Bounds on the spin states of ions of spin 1 and 3/2 joined by a ligand at 105°

The cluster has seven orbitals and nine electrons, with model parameters in eV:
- ion A: orbitals d₁ and d₂ at ε = −5; U = 6, J = 1
- ligand L: orbitals x and y at ε = −6; U = 3, J = 0.6
- ion B: orbitals d₁, d₂ and d₃ at ε = −9; U = 6, J = 1
Each atom has Σ εᵢnᵢ + U Σ nᵢ↑nᵢ↓, plus Kanamori's (U − 5J/2)nᵢnⱼ − 2J Sᵢ·Sⱼ + J(c†ᵢ↑c†ᵢ↓cⱼ↓cⱼ↑ + h.c.) for each pair of its orbitals. The hopping −t Σσ (c†ᵢσ cⱼσ + h.c.) has t = 0.95 for A(d₁)–L(x); t = −0.95 for B(d₁)–L(x); t = 0.73 for A(d₁)–L(y) and B(d₁)–L(y).

E(S) is this finite model's lowest energy with total spin S, measured from −37 eV, the rounded minimum without hopping. Which spin is lowest, and how much of the Hilbert space does a proof need?

Bounds are rounded outwards (lower ones down, upper ones up, after a tiny safety margin that can shift even round values). Differences and percentages come from the printed numbers.

Write n(s) for an atom with n electrons and spin s. The atomic multiplets used below are
- A: 1(1/2) at −5; 2(1) at −7; 2(0) at −5; 3(1/2) at −2
- L: 2(1) at −10.8; 2(0) at −9.6 and −8.4; 3(1/2) at −12; 4(0) at −12
- B: 2(1) at −15; 3(3/2) at −18; 3(1/2) at −15; 4(1) at −13; 4(0) at −11

Sort the states of spin S into classes by the multiplet on each atom. If a state's parts have lengths xₖ, then ⟨H⟩ ≥ Σ fₖxₖ² − 2Σ τₖₗxₖxₗ, where fₖ is class k's atomic energy and τₖₗ, for l < k, is the norm of the hopping between two classes. So this comparison matrix's lowest eigenvalue bounds E(S) from below. H also conserves the parity of the electron count in each of {A(d₁), L(x), L(y), B(d₁)}, A(d₂), B(d₂) and B(d₃), so each parity sector can have its own matrix, and E(S) is at least the least of their bounds. Numerically a lowest state lies in (even, odd, odd, odd) for S = 1/2, 3/2 and 5/2. There the matrix has 19 classes for S = 1/2, 14 classes for S = 3/2 and four classes for S = 5/2, of which the table lists the main ones.

class | A L B | f | τ to earlier rows, S = 1/2 | τ to earlier rows, S = 3/2 | τ to earlier rows, S = 5/2 | x² at the bound, S = 1/2 | true weight
1 | 2(1) 4(0) 3(3/2) | 0 | – | – | – | 0.861 | 0.905
2 | 2(0) 4(0) 3(3/2) | 2 | no such state | – | no such state | – | –
3 | 2(1) 4(0) 3(1/2) | 3 | – | – | no such state | 0.010 | <10⁻⁵
4 | 2(0) 4(0) 3(1/2) | 5 | – | no such state | no such state | 0.0002 | <10⁻⁵
5 | 2(1) 3(1/2) 4(1) | 5 | 1.20 to 1, 1.20 to 3 | 1.20 to 1, 1.20 to 3 | 1.20 to 1 | 0.066 | 0.047
6 | 3(1/2) 3(1/2) 3(3/2) | 5 | 1.20 to 1 | 1.20 to 1, 1.20 to 2 | 1.20 to 1 | 0.051 | 0.046
7 | 1(1/2) 4(0) 4(1) | 7 | 1.47 to 5 | 1.47 to 5 | no such state | 0.003 | 0.0001
8 | 2(0) 3(1/2) 4(1) | 7 | 1.20 to 4, 0.847 to 7 | 1.20 to 2, 0.847 to 7 | no such state | 0.0004 | <10⁻⁵
9 | 2(1) 3(1/2) 4(0) | 7 | 1.20 to 3 | 1.20 to 3 | no such state | 0.0003 | <10⁻⁵
10 | 3(1/2) 3(1/2) 3(1/2) | 8 | 1.20 to 3, 1.20 to 4 | 1.20 to 3 | no such state | 0.001 | <10⁻⁵
11 | 3(1/2) 4(0) 2(1) | 8 | 1.38 to 6, 0.978 to 10 | 1.38 to 6, 0.978 to 10 | no such state | 0.002 | 0.0001
12 | 3(1/2) 2(1) 4(1) | 11.2 | 1.20 to 5, 0.692 to 6, 1.04 to 8, 1.20 to 10 | 1.20 to 5, 1.20 to 6, 1.04 to 8, 0.978 to 10 | 1.20 to 5, 1.20 to 6 | 0.002 | 0.0006
13 | 3(1/2) 2(0) 4(1) | 12.4 | 1.04 to 5, 0.978 to 6, 0.599 to 8, 0.692 to 10 | 1.04 to 5, 0.978 to 6, 0.599 to 8, 0.692 to 10 | no such state | 0.002 | 0.001
14 | 3(1/2) 2(0) 4(1) | 13.6 | 1.04 to 5, 0.978 to 6, 0.599 to 8, 0.692 to 10 | 1.04 to 5, 0.978 to 6, 0.599 to 8, 0.692 to 10 | no such state | 0.001 | 0.00007
the rest | … | … | … | … | … | 0.0001 | <0.0001

With their entries unrounded, the whole matrices' lowest eigenvalues are at least −0.62401, −0.67383 and −0.54193. Next, keep all states below a cut in f. Alone they give an upper bound. Keeping their coupling to the rest, whose own block is replaced by floors from its comparison matrix, gives a lower bound. For S = 1/2 the cuts keep 1, 1, 35, 159 and 322 of 490 states. The last row is a verified diagonalization, and the others took 1.8 s in all.

method | E(1/2) | E(3/2) | E(5/2)
classes by charge alone | ≥ −1.12483 | ≥ −1.12417 | ≥ −0.55108
classes by multiplet | ≥ −0.68074 | ≥ −0.76785 | ≥ −0.55108
classes by multiplet and parity | ≥ −0.62401 | ≥ −0.67383 | ≥ −0.54193
cut at 1 eV | [−0.625, 0.001] | [−0.674, 0.001] | [−0.542, 0.001]
cut at 3 eV | [−0.625, 0.001] | [−0.674, 0.001] | [−0.542, 0.001]
cut at 6 eV | [−0.57614, −0.52006] | [−0.56479, −0.52006] | [−0.54049, −0.52006]
cut at 10 eV | [−0.54255, −0.52151] | [−0.54178, −0.52097] | [−0.54049, −0.52006]
cut at 16 eV | [−0.54255, −0.54254] | [−0.54178, −0.54177] | [−0.54049, −0.54048]
all states | [−0.542541, −0.542540] | [−0.541772, −0.541771] | [−0.540487, −0.540486]

For S = 1/2 the multiplet bound in the sector shown misses the last row's upper end by 0.08147 eV, or 15% of |E(1/2)|, which measures the gain from hopping. Making the true state's couplings between classes all negative changes nothing, so the slack comes from its parts not attaining the norms and floors. The ground state is a doublet, and the quartet is 0.768 to 0.770 meV higher. Given its upper bound, the rows down to the cut at 10 eV already exclude the other spins shown. Comparing the bounds by multiplet and parity with each other would wrongly favour S = 3/2. Successive intervals from S = 1/2 are in the ratio 1 : 1.67, where a Heisenberg coupling gives 1 : 5/3 and pure double exchange gives equal ones.

With every hopping scaled, the bound by multiplet and parity and a numerical eigenvector give these brackets.

factor | E(1/2) | E(3/2) | E(5/2) | width/|E(1/2)|
0.25 | [−0.03608, −0.03574] | [−0.03628, −0.03574] | [−0.03575, −0.03573] | 0.95%
0.5 | [−0.1466, −0.1413] | [−0.1499, −0.1413] | [−0.14134, −0.14122] | 3.8%
1.5 | [−1.546, −1.151] | [−1.714, −1.148] | [−1.1483, −1.1429] | 34%
2 | [−2.994, −1.916] | [−3.214, −1.907] | [−1.905, −1.892] | 56%